Casimir bounds for Cr₃Cu₃ as a triangular prism

Sites 1, 2, 3 are Cr³⁺ (s = 3/2); sites 4, 5, 6 are Cu²⁺ (s = 1/2). H = Σ J Sᵢ·Sⱼ over 9 bonds (model values, cm⁻¹):
J = 100 on 4–5, 4–6, 5–6
J = 20 on 1–4, 2–5, 3–6
J = 12 on 1–2, 1–3, 2–3
Bound E₀, the lowest of its 512 energies, by splitting H into solvable pieces.

Bounds are rounded outwards (lower ones down, upper ones up). Gaps, the slack and its shares come from the printed numbers.

If H is a sum of pieces, E₀ is at least the sum of their lowest eigenvalues. S(A) sums the spins on the sites A, so S(A)² = Σ s(s+1) + 2Σ Sᵢ·Sⱼ. Two such spins of sizes a and b, coupled to c (written a ⊗ b → c), have S(A)·S(B) = [c(c+1) − a(a+1) − b(b+1)]/2. Images are under the 6 symmetries generated by (2 3)(5 6) and (1 2)(4 5).

Minimizing each bond, E₀ ≥ −3×12×(3/2)×(3/2 + 1) − 3×20×(1/2)×(3/2 + 1) − 3×100×(1/2)×(1/2 + 1) = −435. That would need S₁·S(2,3,4) = −2×3.75 − 1.25 = −8.75, below its minimum −6.75.

A star is a site with some of its neighbours. A linear program shares the couplings among stars:
  20 S₄·S(1,5,6) ≥ −20×(1/2)×(5/2 + 1) = −35; likewise S₅·S(2,4,6) and S₆·S(3,4,5)
  6 S₁·S(2,3) ≥ −6×(3/2)×(3 + 1) = −36; likewise S₂·S(1,3) and S₃·S(1,2)
  30 S₄·S(5,6) ≥ −30×(1/2)×(1 + 1) = −30; likewise S₅·S(4,6) and S₆·S(4,5)
Pairs in several pieces get their full J: 2×6 = 12 on 1–2; 2×30 + 2×20 = 100 on 4–5 (and pairs equivalent by symmetry). So E₀ ≥ −3×35 − 3×36 − 3×30 = −303. No weights do better: ⟨Sᵢ·Sⱼ⟩ = −3 on 1–2, 1–3, 2–3; −0.75 on 1–4, 2–5, 3–6; −0.5 on 4–5, 4–6, 5–6 obeys all such inequalities at this energy. But it makes S(1,2,3)² = 11.25 + 2×(−3×3) = −6.75, below its minimum 0.75.

Adding triangles:
  20 S₄·S(1,5,6) ≥ −20×(1/2)×(5/2 + 1) = −35; likewise S₅·S(2,4,6) and S₆·S(3,4,5)
  6 S(1,2,3)² ≥ 6×(1/2)×(3/2) = 4.5
  30 S(4,5,6)² ≥ 30×(1/2)×(3/2) = 22.5
Pairs in several pieces get their full J: 60 + 2×20 = 100 on 4–5 (and pairs equivalent by symmetry). Subtract the squares' s(s+1) terms, 90×0.75 + 18×3.75 = 135. So E₀ ≥ −3×35 + 4.5 + 22.5 − 135 = −213. Bicliques such as S(1,5)·S(2,4) gain nothing.

S(A)², S(B)² and S(A)·S(B) commute, so mixed pieces are solvable too, bonded or not:
  20 S(1,2,3)·S(4,5,6) + 3.5 S(1,2,3)² + 50 S(4,5,6)² is least at 1/2 ⊗ 1/2 → 0: 20×(−0.75) + 3.5×0.75 + 50×0.75 = 25.125
  −20 S₄·S(2,3) + 2.5 S(2,3)² is least at 1/2 ⊗ 2 → 5/2: −20×1 + 2.5×6 = −5 [3 images]
Pairs in several pieces get their full J: 7 + 5 = 12 on 1–2; 20 − 20 = 0 on 1–5 (and pairs equivalent by symmetry). Subtract the squares' s(s+1) terms, 25.5×3.75 + 150×0.75 = 208.125. So E₀ ≥ 25.125 − 3×5 − 208.125 = −198.

Any state's mean energy bounds E₀ from above. A collinear state with 2, 3, 4 down frustrates 2–3, 5–6 and gives −2×27 − 2×25 − 3×15 + 25 + 27 = −97. In a coupled state Sᵢ acts as gᵢS(A) (projection theorem), with g = 1 at first. Joining A to B adds the energy K times the product S(A)·S(B), where K = Σ J gᵢgⱼ over the bonds between them:
  S₂ with S₃, 3/2 ⊗ 3/2 → 1: product (2 − 3.75 − 3.75)/2 = −2.75, K = 12, energy −33; g scales by 1/2 and 1/2.
  S₁ with S(2,3), 3/2 ⊗ 1 → 1/2: product (0.75 − 3.75 − 2)/2 = −2.5, K = 2×12×(1/2) = 12, energy −30; g scales by (3.75 − 2.5)/0.75 = 5/3 and −2/3.
  S(1,2,3) with S₄, 1/2 ⊗ 1/2 → 0: product (0 − 0.75 − 0.75)/2 = −0.75, K = 20×(5/3) = 100/3, energy −25.
  S₅ with S₆, 1/2 ⊗ 1/2 → 0: product (0 − 0.75 − 0.75)/2 = −0.75, K = 100, energy −75.
So E₀ ≤ −33 − 30 − 25 − 75 = −163, with S = 0.

method | certified E₀ | relative gap to −190.66
9 bonds | ≥ −435.00 | 128%
+ 24 stars | ≥ −303.00 | 59%
+ 2 triangles | ≥ −213.00 | 12%
+ 3 bicliques | ≥ −213.00 | 12%
4 pieces as above | ≥ −198.00 | 3.8%
SDP, ⟨O†O⟩ ≥ 0 for O linear in the spins (4 moments, <0.1 s) | ≥ −280.63 | 47%
SDP, O quadratic (21 moments, <0.1 s) | ≥ −191.04 | 0.20%
collinear | ≤ −97.00 | 49%
coupled | ≤ −163.00 | 15%
diagonalization (blocks ≤ 25, <0.1 s) | −190.67 to −190.66 | 0

Uncertified ⟨Sᵢ·Sⱼ⟩, averaged over images, in the ground state (coupled state in brackets): −1.73 (−1.75) on 1–2, −0.98 (−0.42) on 1–4, −0.23 (−0.25) on 4–5. The last split's slack, −190.66 + 198 = 7.34, divides among its pieces by how far their means in that state (from unrounded correlations) exceed their minima:
piece | mean | minimum | share with images
20 S(1,2,3)·S(4,5,6) + 3.5 S(1,2,3)² + 50 S(4,5,6)² | 28.9 | 25.125 | 51%
−20 S₄·S(2,3) + 2.5 S(2,3)² | −3.82 | −5 | 48%
Rounding makes the shares total 99%.

Diagonalization finds S = 0 for the ground state. It puts other total spins, led by 1, above −176.62, so at least 14.04 cm⁻¹ higher.